Jaynes–Cummings–Hubbard model on the triangular bilayer at filling 1

Each site of the infinite triangular bilayer (one layer directly above the other) holds any number of photons a, and one two-level atom with lowering operator σ, so that n = a†a + σ†σ counts excitations. A site has 6 in-plane bonds and 1 interlayer bond.
H = −Σ_in-plane K_ij − Σ_interlayer K_ij + Σ u_i, with K_ij = a_i†a_j + h.c. and u = −16(a†σ + σ†a).
Bound e, the lowest energy per site at mean density ⟨n⟩ = 1.

Bounds and percentage ranges are rounded outwards (lower ends down, upper ends up). Gaps and other percentages come from the printed numbers.

Anderson's bound writes H as a sum of overlapping cluster Hamiltonians h, each at least its lowest level. A chemical potential handles the density: replacing u by v = u + 15n shifts e by 15. Each h conserves N = Σ n, so small N can be diagonalized (levels at or near the minimum are rounded down, to certified floors). For the tail of large N, h is bounded by a sum of one-site floors, since ±K_ij ≤ n_i + n_j, and a tangent to the lower polariton, −16√n, gives u ≥ −12 − (16/3)n.
An in-plane bond has h = −K₁₂ + (1/7)(v₁ + v₂). On |σ, σ⟩, |a, σ⟩, |a, a⟩, |aσ, 0⟩, |a², 0⟩ (symmetrized) it is [30/7, −(16/7)√2, 0, 0, 0; −(16/7)√2, 30/7, −(16/7)√2, −1, 0; 0, −(16/7)√2, 30/7, 0, −2; 0, −1, 0, 30/7, −(16/7)√2; 0, 0, −2, −(16/7)√2, 30/7]. For N = 0…6 the lowest levels are 0, −0.697, −1.0586, −0.994, −0.744, −0.382, 0.058. For whole n the floor is (8/21)n − 12/7 ≥ 0.38n − 12/7 on each end, so h ≥ 0.38N − 24/7, which is at least −0.7686 from N = 7 on.
An interlayer bond has the same h as an in-plane bond.
So e ≥ −15 + 3 × (−1.0586) + 1/2 × (−1.0586) ≥ −18.706.

Trial states bound e from above. The best Gutzwiller product of one-site states that was found has probabilities P(0), P(1), … ≈ 0.234, 0.563, 0.176, 0.025, 0.002, <0.001, … with |⟨a⟩| = 0.79 and |⟨σ⟩| = 0.43. From its unrounded amplitudes, on-site energy −13.5869 and hopping −4.3559 give e ≤ −17.942. Products of clusters of 2 sites, holding all the interlayer bonds, give −17.946. Those of 3 sites, holding 1/3 of the in-plane bonds, give −17.952.

In the table, a cluster's bonds first have equal weights within a class, each with its share of its ends. Then each u, n and bond gets its own weight. The chemical potential is optimized for every entry. Sectors up to the listed N (lower for a row's smaller clusters) are certified one by one, on symmetric states, which hold the lowest level by Perron–Frobenius. Gaps from the reweighted bounds to −17.952 are relative to T = 4.35, the size of the hopping energy in the cluster product.
clusters | sites | N ≤ | states in the largest sector | e ≥ (equal) | e ≥ (reweighted) | gap | seconds
bonds | 2, 2 | 18 | 37 | −18.706 | −18.706 | 17% | 0.1
pairs of adjacent bonds of one class + interlayer bonds | 3, 2 | 11 | 254 | −18.472 | −18.460 | 12% | 0.3
triangles + interlayer bonds | 3, 2 | 11 | 92 | −18.457 | −18.454 | 12% | 0.2
two triangles on one bond + interlayer bonds | 4, 2 | 18 | 4246 | −18.349 | −18.338 | 8.9% | 2

Once averaged over the lattice's symmetries, a state has the same ⟨n⟩, ⟨u⟩ and ⟨K⟩ throughout each class, and reweighting exploits that. The optimum of the equally weighted two triangles on one bond + interlayer bonds has these uncertified averages:
part | averages | its best share of the class's u or K
α: 2 sites of degree 2 | ⟨n⟩ = 1.00, ⟨u⟩ = −14.09 | 0.27
β: 2 sites of degree 3 | ⟨n⟩ = 1.00, ⟨u⟩ = −13.97 | 0.62
4 in-plane bonds α–β | ⟨K⟩ = 1.22 | 0.68
1 in-plane bond β–β | ⟨K⟩ = 1.23 | 0.32
γ: 2 sites of degree 1 | ⟨n⟩ = 1.00, ⟨u⟩ = −14.46 | 0.11
1 interlayer bond γ–γ | ⟨K⟩ = 1.21 | 1.00
After reweighting, ⟨u⟩ = −14.07 on sites, ⟨K⟩ = 1.20 on in-plane bonds and ⟨K⟩ = 1.31 on interlayer bonds. Leaving the weights of n, of u or of the bonds unoptimized gives −18.342, −18.348 or −18.340. With all weights free, also making equivalent sites agree on every P(n) up to n = 4 gives −18.317. Thus −18.317 ≤ e ≤ −17.952, and the Gutzwiller bound is too high by 0.22% to 8.7% of T.

With the hopping scaled by s, using reweighted two triangles on one bond + interlayer bonds:
s | e ≥ | Gutzwiller e ≤
1/4 | −16.121 | −16.000
1/2 | −16.566 | −16.166
3/4 | −17.343 | −16.928
5/4 | −19.457 | −19.083
3/2 | −20.656 (limited by the tail) | −20.304
2 | −23.214 | −22.904
As e is concave in s, the true hopping energy at s = 1 is at least (−23.214 + 17.952)/1 = −5.262 and at most (−17.952 + 16.566)/0.5 = −2.772.